Chiral 3-state clock chain, with J₁, J₂, J₃, D₁ and D₂

An infinite chain has angles φ that are multiples of 120°. The energy is the sum over i of w = J₁·2cos(φᵢ − φᵢ₋₁) + J₂·2cos(φᵢ − φᵢ₋₂) + J₃·2cos(φᵢ − φᵢ₋₃) + D₁·2cos(φᵢ − φᵢ₋₁ − 120°) + D₂·2cos(φᵢ − φᵢ₋₂ − 120°). Bound the least energy per site, E₀, over all sequences, for (J₁, J₂, J₃, D₁, D₂) = (3, 1, 1, 1, 1), (−3, 3, −1, 1, −1) and (1, 3, 1, −1, −2).

Only the turns φᵢ − φᵢ₋₁ matter. Write each as a digit, in units of 120°. A sequence is a walk v → v′ on 9 states, the last two symbols, and w(x) is the cost of appending x. For any function u, u(v′) − u(v) telescopes, so E₀ ≥ min [w + u(v′) − u(v)] over all steps. Any cycle's mean cost is an upper bound, and the best u reaches the minimum mean cycle.

For (3, 1, 1, 1, 1), no step is cheaper than appending 2 to 00, so E₀ ≥ −3 − 1 − 1 − 1 − 1 = −7. Let fₖ(v) = min [w + fₖ₋₁(v′)], with f₀ = 0, be the least cost of k steps from v.

v | w(0) | w(1) | w(2) | f₁ | f₂ | f₃ | f₄
00 | 8 | −1 | −7 | −7 | −11 | −12 | −16
01 | 5 | −4 | −1 | −4 | −8 | −12 | −13
02 | 2 | 2 | −4 | −4 | −5 | −9 | −13
10 | 5 | −1 | −4 | −4 | −8 | −9 | −13
11 | 5 | −1 | −4 | −4 | −8 | −9 | −13
12 | 5 | −1 | −4 | −4 | −5 | −9 | −13
20 | 5 | 2 | −7 | −7 | −11 | −12 | −16
21 | 8 | −4 | −4 | −4 | −8 | −12 | −13
22 | 2 | −1 | −1 | −1 | −5 | −9 | −13

Cutting the walk into free pieces of k steps gives E₀ ≥ min fₖ/k = −7, −11/2, −4, −4. Karp's algorithm finds the cycle (1122), which gives E₀ ≤ −13/4, leaving gaps of 33%, 20%, 6.7%, 6.7%. Gaps are relative to the full range of the energy per site, from the minimum to the maximum mean cycle, 45/4. Take u = min [fₖ + (13/4)k] over k = 0 to 4. Then no excess Δ = w + u(v′) − u(v) + 13/4 is negative:

v | u | Δ(0) | Δ(1) | Δ(2)
00 | −9/2 | 45/4 | 9/2 | 0
01 | −9/4 | 9 | 0 | 15/4
02 | −3/4 | 3/2 | 15/4 | 0
10 | −3/2 | 21/4 | 3/2 | 0
11 | −3/2 | 33/4 | 9/4 | 0
12 | −3/4 | 9/2 | 3/4 | 0
20 | −9/2 | 33/4 | 15/2 | 0
21 | −9/4 | 12 | 0 | 3/4
22 | 0 | 3/4 | 0 | 9/4

Δ vanishes along 22 → 21 → 11 → 12 → 22, which repeats (1122), so E₀ = (2J₂ + 2D₁ − 4J₁ − 4J₃ − D₂)/4 = −13/4. No other cycle ties. A cheapest fault, …(1122) 022 (1122)…, pays 3/4 on 22 → 20. Now vary D₁ alone. As E₀ is concave, certificates at the crossings and limits (not shown) prove the whole table.

a ground state | E₀ | range
(1) | 2D₁ − 3 | D₁ ≤ −1
(112) | D₁ − 4 | −1 ≤ D₁ ≤ 1/2
(1122) | (2D₁ − 15)/4 | 1/2 ≤ D₁ ≤ 7/6
(022) | −2 − D₁ | D₁ ≥ 7/6

For (−3, 3, −1, 1, −1), no step is cheaper than appending 0 to 21, so E₀ ≥ −6 − 3 − 2 − 1 − 2 = −14.

v | w(0) | w(1) | w(2) | f₁ | f₂ | f₃ | f₄
00 | −2 | 1 | 1 | −2 | −10 | −12 | −20
01 | −11 | 4 | 7 | −11 | −13 | −21 | −23
02 | −8 | 10 | −2 | −8 | −10 | −21 | −23
10 | 1 | 1 | −2 | −2 | −10 | −12 | −23
11 | −11 | 1 | 10 | −11 | −13 | −21 | −23
12 | −11 | 13 | −2 | −11 | −13 | −24 | −26
20 | 1 | −2 | 1 | −2 | −13 | −15 | −23
21 | −14 | 4 | 10 | −14 | −16 | −24 | −26
22 | −8 | 13 | −5 | −8 | −13 | −21 | −26

So E₀ ≥ min fₖ/k = −14, −8, −8, −13/2. Karp's algorithm finds the cycle (0102), which gives E₀ ≤ −23/4, leaving gaps of 48%, 13%, 13%, 4.3%. Gaps are relative to the full range, 69/4. Take u = min [fₖ + (23/4)k] over k = 0 to 4. Then no excess Δ = w + u(v′) − u(v) + 23/4 is negative:

v | u | Δ(0) | Δ(1) | Δ(2)
00 | 0 | 15/4 | 3/2 | 3
01 | −21/4 | 0 | 39/4 | 45/4
02 | −15/4 | 0 | 45/4 | 15/4
10 | 0 | 27/4 | 3/2 | 0
11 | −21/4 | 0 | 27/4 | 57/4
12 | −27/4 | 0 | 69/4 | 27/4
20 | −3/2 | 33/4 | 0 | 9/2
21 | −33/4 | 0 | 51/4 | 69/4
22 | −15/4 | 0 | 57/4 | 3/4

Δ vanishes along 02 → 20 → 01 → 10 → 02, which repeats (0102), so E₀ = (2J₁ − 4J₂ + 2J₃ − D₁ + 2D₂)/4 = −23/4. No other cycle ties. A cheapest fault, …(0102) 010102 (0102)…, pays 3/2 on 10 → 01. Now vary D₁ alone.

a ground state | E₀ | range
(1) | 2D₁ − 1 | D₁ ≤ −3
(01) | (D₁ − 11)/2 | −3 ≤ D₁ ≤ 0
(0102) | (−22 − D₁)/4 | 0 ≤ D₁ ≤ 2
(2) | −4 − D₁ | D₁ ≥ 2

For (1, 3, 1, −1, −2), no step is cheaper than appending 1 to 00, so E₀ ≥ −1 − 3 − 1 − 2 − 4 = −11.

v | w(0) | w(1) | w(2) | f₁ | f₂ | f₃ | f₄
00 | 13 | −11 | −2 | −11 | −16 | −27 | −32
01 | −5 | −5 | 10 | −5 | −16 | −21 | −32
02 | 1 | 7 | −8 | −8 | −13 | −18 | −23
10 | 10 | −11 | 1 | −11 | −16 | −27 | −32
11 | −5 | −2 | 7 | −5 | −16 | −21 | −32
12 | 4 | 4 | −8 | −8 | −13 | −18 | −23
20 | 10 | −8 | −2 | −8 | −13 | −24 | −29
21 | −2 | −5 | 7 | −5 | −13 | −21 | −29
22 | 1 | 4 | −5 | −5 | −10 | −15 | −23

So E₀ ≥ min fₖ/k = −11, −8, −9, −8. Karp's algorithm finds the cycle (01), which gives E₀ ≤ −8, leaving gaps of 14%, 0, 4.8%, 0. Gaps are relative to the full range, 21. Take u = min [fₖ + 8k] over k = 0 to 4. Then no excess Δ = w + u(v′) − u(v) + 8 is negative:

v | u | Δ(0) | Δ(1) | Δ(2)
00 | −3 | 21 | 0 | 9
01 | 0 | 0 | 3 | 18
02 | 0 | 9 | 15 | 0
10 | −3 | 18 | 0 | 12
11 | 0 | 0 | 6 | 15
12 | 0 | 12 | 12 | 0
20 | 0 | 15 | 0 | 6
21 | 0 | 3 | 3 | 15
22 | 0 | 9 | 12 | 3

Δ vanishes along 01 → 10 → 01, which repeats (01), so E₀ = (J₁ − 2J₂ − 2J₃ + D₁ + 4D₂)/2 = −8. No other cycle ties. A cheapest fault, …(01) 101 (01)…, pays 3 on 01 → 11. Now vary D₁ alone.

a ground state | E₀ | range
(1) | 2D₁ | D₁ ≤ −6
(011) | D₁ − 6 | −6 ≤ D₁ ≤ −3
(01) | (D₁ − 15)/2 | −3 ≤ D₁ ≤ 1
(2) | −6 − D₁ | D₁ ≥ 1